Low levels of a power plus a logarithm, bounded by tangent power laws

In the continuum in three dimensions, H = −∇² + V(r) (ħ = 1, mass ½), with V(r) = √r + 4 ln r. A level (n,ℓ) has n radial nodes and angular momentum ℓ. Bound (0,0), (0,1), (1,0), (0,2), (1,1), (2,0), (0,4), (2,1) and (3,0), with errors relative to each level's kinetic energy.

Bounds are rounded outwards (lower ones down, upper ones up). Errors and gaps come from the printed numbers.

Here V′ = 4/r + 0.5/√r is positive, and V″ = −4/r² − 0.25/r^(3/2). If V is a convex function of h(r), each tangent c + a h lies below V and bounds every level from below, by min–max. Concavity gives upper bounds. Any contact radius t is valid. The tables round the best t, and give the tangent's a and c, the level in the potential a h, and the bound that results. Errors are measured from the middle of the node count's intervals, in the last table.

For h = −1/r, rV″ + 2V′ = 4/r + 0.75/√r is positive, so V is convex in h. Then a = 4t + 0.5t^(3/2) and c = 4 + 1.5√t + 4 ln(t). The Coulomb levels give E ≥ c − 0.25a²/N², with N = n + ℓ + 1. This is best where t³V′ = 4t² + 0.5t^(5/2) equals 2N².
level | N | t | a | c | level of a h | lower | error
(0,0) | 1 | 0.67 | 2.954 | 3.626 | −2.182 | 1.44 | 41%
(0,1) | 2 | 1.32 | 6.038 | 6.834 | −2.279 | 4.55 | 21%
(1,0) | 2 | 1.32 | 6.038 | 6.834 | −2.279 | 4.55 | 63%
(0,2) | 3 | 1.96 | 9.212 | 8.792 | −2.357 | 6.43 | 15%
(1,1) | 3 | 1.96 | 9.212 | 8.792 | −2.357 | 6.43 | 43%
(2,0) | 3 | 1.96 | 9.212 | 8.792 | −2.357 | 6.43 | 71%
(0,4) | 5 | 3.2 | 15.662 | 11.336 | −2.453 | 8.88 | 8.9%
(2,1) | 4 | 2.6 | 12.496 | 10.241 | −2.440 | 7.80 | 54%
(3,0) | 4 | 2.6 | 12.496 | 10.241 | −2.440 | 7.80 | 74%

For h = r², rV″ − V′ = −8/r − 0.75/√r is negative, so V is concave in h. Then a = 2/t² + 0.25/t^(3/2) and c = −2 + 0.75√t + 4 ln(t). The oscillator gives E ≤ c + M√a, with M = 4n + 2ℓ + 3. This is best where t³V′ = 4t² + 0.5t^(5/2) equals 0.5M².
level | M | t | a | c | level of a h | upper | error
(0,0) | 3 | 1 | 2.250 | −1.250 | 4.500 | 3.25 | 40%
(0,1) | 5 | 1.64 | 0.8626 | 0.939 | 4.644 | 5.59 | 24%
(1,0) | 7 | 2.3 | 0.4497 | 2.469 | 4.694 | 7.17 | 48%
(0,2) | 7 | 2.3 | 0.4497 | 2.469 | 4.694 | 7.17 | 17%
(1,1) | 9 | 2.9 | 0.28843 | 3.536 | 4.834 | 8.37 | 38%
(2,0) | 11 | 3.5 | 0.2014 | 4.414 | 4.937 | 9.36 | 50%
(0,4) | 11 | 3.5 | 0.2014 | 4.414 | 4.937 | 9.36 | 11%
(2,1) | 13 | 4.1 | 0.1491 | 5.163 | 5.020 | 10.19 | 43%
(3,0) | 15 | 4.7 | 0.11507 | 5.816 | 5.088 | 10.91 | 50%

For h = ln r, rV″ + V′ = 0.25/√r is positive, so V is convex in h. Then a = 4 + 0.5√t and c = √t − 0.5√t ln(t). By scaling, E ≥ c + a[ε − ½ ln a], where ε is a node-count bound for −∇² + ln r.
level | ε | t | a | c | level of a h | lower | error
(0,0) | 1.0443 | 0.82 | 4.4528 | 0.9954 | 1.3249 | 2.320 | 1.4%
(0,1) | 1.6411 | 1.46 | 4.6042 | 0.9797 | 4.0407 | 5.020 | 1.0%
(1,0) | 1.8474 | 1.78 | 4.6671 | 0.9495 | 5.0271 | 5.976 | 2.5%
(0,2) | 2.0133 | 2.1 | 4.7246 | 0.9116 | 5.8439 | 6.755 | 0.85%
(1,1) | 2.1509 | 2.4 | 4.7746 | 0.8711 | 6.5376 | 7.408 | 2.2%
(2,0) | 2.2896 | 2.7 | 4.8216 | 0.8271 | 7.2471 | 8.074 | 3.2%
(0,4) | 2.4971 | 3.3 | 4.9083 | 0.7322 | 8.3521 | 9.084 | 0.64%
(2,1) | 2.4909 | 3.3 | 4.9083 | 0.7322 | 8.3217 | 9.053 | 2.9%
(3,0) | 2.5957 | 3.7 | 4.9618 | 0.6652 | 8.9055 | 9.570 | 3.7%

For h = √r, rV″ + V′/2 = −2/r is negative, so V is concave in h. Then a = 8/√t + 1 and c = 4 ln(t) − 8. By scaling, E ≤ c + ε a^(4/5), where ε is a node-count bound for −∇² + √r.
level | ε | t | a | c | level of a h | upper | error
(0,0) | 1.8334 | 0.87 | 9.5769 | −8.557 | 11.175 | 2.62 | 12%
(0,1) | 2.3005 | 1.51 | 7.5103 | −6.352 | 11.544 | 5.20 | 6.7%
(1,0) | 2.5507 | 1.94 | 6.7437 | −5.349 | 11.743 | 6.40 | 15%
(0,2) | 2.6576 | 2.1 | 6.5205 | −5.032 | 11.910 | 6.88 | 4.4%
(1,1) | 2.8544 | 2.5 | 6.0596 | −4.335 | 12.063 | 7.73 | 11%
(2,0) | 3.0512 | 3 | 5.6188 | −3.606 | 12.139 | 8.54 | 16%
(0,4) | 3.2124 | 3.4 | 5.33861 | −3.1049 | 12.2680 | 9.164 | 2.6%
(2,1) | 3.2859 | 3.6 | 5.2164 | −2.876 | 12.318 | 9.45 | 13%
(3,0) | 3.4522 | 4 | 5.0000 | −2.455 | 12.510 | 10.06 | 16%

A validated node count gives the true levels. They are shown with the gap between the best bounds above, the uncertified kinetic energy and mean radius, and the local power 1 + rV″/V′ there:
level | E between | envelope gap | ⟨T⟩ | ⟨r⟩ | power
(0,0) | 2.3522 and 2.3523 | 13% | 2.23 | 0.929 | 0.05
(0,1) | 5.0442 and 5.0443 | 7.8% | 2.31 | 1.57 | 0.07
(1,0) | 6.0358 and 6.0359 | 18% | 2.35 | 2.06 | 0.08
(0,2) | 6.7750 and 6.7751 | 5.3% | 2.37 | 2.20 | 0.08
(1,1) | 7.4612 and 7.4613 | 13% | 2.40 | 2.68 | 0.08
(2,0) | 8.1509 and 8.1510 | 19% | 2.43 | 3.16 | 0.09
(0,4) | 9.0996 and 9.0997 | 3.3% | 2.46 | 3.43 | 0.09
(2,1) | 9.1257 and 9.1258 | 16% | 2.47 | 3.77 | 0.10
(3,0) | 9.6612 and 9.6613 | 20% | 2.50 | 4.25 | 0.10

Of the eight steps between these levels in order of energy, the envelopes prove (0,0) < (0,1), (0,1) < (1,0), (1,0) < (0,2), (0,2) < (1,1), (1,1) < (2,0), (2,0) < (0,4) and (2,1) < (3,0). Convexity in −1/r itself (Baumgartner–Grosse–Martin) puts (1,0) above (0,1), (1,1) above (0,2), (2,0) above (1,1) and (3,0) above (2,1), in fact by 0.99, 0.69, 0.69 and 0.54. Concavity in r² puts (1,0) below (0,2), in fact by 0.74.